Sums of squares for the gap of a qubit chain with a matrix-product ground state

On an infinite chain with the states |0⟩, |1⟩, Ω has amplitudes ⋯A(s₁)A(s₂)⋯, where
A(0) = [[0,3], [0,0]]
A(1) = [[0,0], [2,3]]
In H = Σhᵢ, each h projects 3 adjacent sites on the kernel of their density matrix in Ω. Bound the bulk gap Δ.

All bounds are rounded outwards (lower ones down, upper ones up). The percentage width comes from the printed bounds, as does the percentage after “at least”, which is rounded down.

The entries of A(s₁)A(s₂)A(s₃) give the 3-site states that occur in Ω:
(1,1): 18|011⟩
(1,2): 18|010⟩ + 27|011⟩
(2,1): 12|101⟩ + 18|111⟩
(2,2): 18|101⟩ + 18|110⟩ + 27|111⟩
They span 4 of 8 dimensions. Products of length 3 span all 2×2 matrices and 4 sites have exactly 4 zero-energy states. So on any longer stretch those differ only by their end indices, and Ω is the infinite chain's only one. The range of h, split into the parts P that it does not mix, is the orthogonal complement, spanned by these orthogonal vectors (squared norms in brackets):
P₁: φ₁ = |000⟩ (1)
P₂: φ₂ = |001⟩ (1)
P₃: φ₃ = |100⟩ (1)
P₄: φ₄ = 3|101⟩ − 2|111⟩ (13)

The transfer map E(X) = ΣA(s)XA(s)ᵀ is [[0,0,0,9], [0,0,0,0], [0,0,0,0], [4,6,6,9]] on X₁₁,X₁₂,X₂₁,X₂₂. From (x + 3)x²(x − 12) = 0 its top eigenvalue is λ = 12, with left eigenvector L = [[2,3], [3,6]] and right R = diag(3, 4). The next in modulus is −3, so the correlation length is 0.721.

Upper bound. Superpose, with phases zˣ = e^(ikx), the states in which site x has B in place of A, where B(0) = 2e₁₂, B(1) = e₁₂ in matrix units eᵢⱼ. A term of H feels only the copies with B under it, and each φ with N ≠ 0 contributes:
φ | N = ⟨φ|BAA + zABA + z²AAB⟩ | tr(N†LNR)/‖φ‖²
φ₄ | −12e₁₁ − 18e₁₂ + 16ze₂₁ + (24z−12z²)e₂₂ | 25344/13 − (27648/13) cos k + (5184/13) cos 2k
The sum 25344/13 − (27648/13) cos k + (5184/13) cos 2k, over λ³tr(LR) = 51840, is the energy per site: 101/1170 at k = π. Less their component 7/30 along Ω, copies 0,1,2,3 sites apart overlap by 17/300, −17/450, 49/3600, −49/14400, and the Fourier sum of all overlaps is the squared norm per site, 91/540. So Δ ≤ 0.513. The single mode Σₓe^(ikx)(Oₓ − ⟨O⟩)Ω with O = |0⟩⟨0| and k = π gives 27/52. Optimizing B on 1, 2, 3, 4, 5, 6 sites (4, 8, 16, 32, 64, 128 parameters, 0.1 s) gives Δ ≤ 0.511854, 0.511854, 0.511854, 0.511854, 0.511854, 0.511854 at k = π.

A short certificate, checked exactly, is M = 0.5{h₁,h₂} + 0.5{h₂,h₃} + {h₁,h₃} + ΣᵢΣ_P aᵢ(P) Pᵢ ≥ 0, where h = ΣP:
P | a₁, a₂, a₃ | 1 − Σa
P₁ | 0.7, −0.8, 0.63 | 0.47
P₂ | 0.6, 0.3, −0.37 | 0.47
P₃ | −0.3, 0.3, 0.53 | 0.47
P₄ | 0.13, 0.25, 0.15 | 0.47
The anticommutators have total weight 1 at each distance up to 2, as in H², and farther terms commute and have products ≥ 0. So the translates of M add up to at most H² − 0.47H, and Δ ≥ 0.47.

Lower bounds. Let εₘ be the least nonzero level of m consecutive terms with open ends. Terms more than 2 apart commute, so their products are ≥ 0, and ‖h‖ ≤ 1. Squaring the block and adding its translates, as Knabe did, then gives Δ ≥ (mεₘ − 2²)/(m − 2). Gosset and Mozgunov's weights j(m + 1 − j) on the terms give (52/51)(ε₁₁ − 17/52) at m = 11. More flexibly, a semidefinite program makes Σᵢⱼhᵢhⱼ/(m − |i − j|) − γΣhᵢ/m + Y⊗1 − 1⊗Y ≥ 0 on the block, where Y acts on the excited states of m − 1 terms, within each class of strings that they connect. Over all translates Y cancels and only distant products are missing, so H² ≥ γH and Δ ≥ γ.
m | largest matrix | εₘ ≥ | Knabe | Gosset–Mozgunov | unknowns in Y | γ | seconds
3 | 5 | 0.6162 | none | none | 13 | 0.5033 | 0.08
4 | 8 | 0.5817 | none | none | 38 | 0.511853 | 0.2
5 | 13 | 0.5621 | none | none | – | not run | 0.04
6 | 21 | 0.5497 | none | none | – | not run | 0.06
7 | 34 | 0.5415 | none | none | – | not run | 0.1
8 | 55 | 0.5356 | 0.0474 | 0.00260 | – | not run | 0.2
9 | 89 | 0.5314 | 0.1118 | 0.0918 | – | not run | 0.4
10 | 144 | 0.5282 | 0.160 | 0.155 | – | not run | 0.7
11 | 233 | 0.5257 | 0.198 | 0.202 | – | not run | 1

What mattered at m = 4. Each version of that inequality is limited by a worst block state (uncertified), whose products at distance 0, 1, … add up to about the best γ, in units of its energy. With Y = 0 it has 15, 35, 35, 15% of its energy on successive terms, whereas Y forces equal shares.
version | % of its energy in the leading parts of h | products by distance | γ
Y = 0 | P₄: 100 | 1.000, −0.567, 0.017, ≈0 | 0.450
no products beyond distance 2 | P₄: 100 | 1.000, −0.506, 0.018 | 0.511853
full | P₄: 100 | 1.000, −0.506, 0.018, ≈0 | 0.511853
The best trial state puts ≈0, ≈0, ≈0, 100% of its energy in P₁, P₂, P₃, P₄.

So 0.511853 ≤ Δ ≤ 0.511854, a width of under 0.001% of the upper bound. The level ε₁₁ exceeds Δ by at least 2.7%. A ring of 14 sites has gap 0.511854 (uncertified).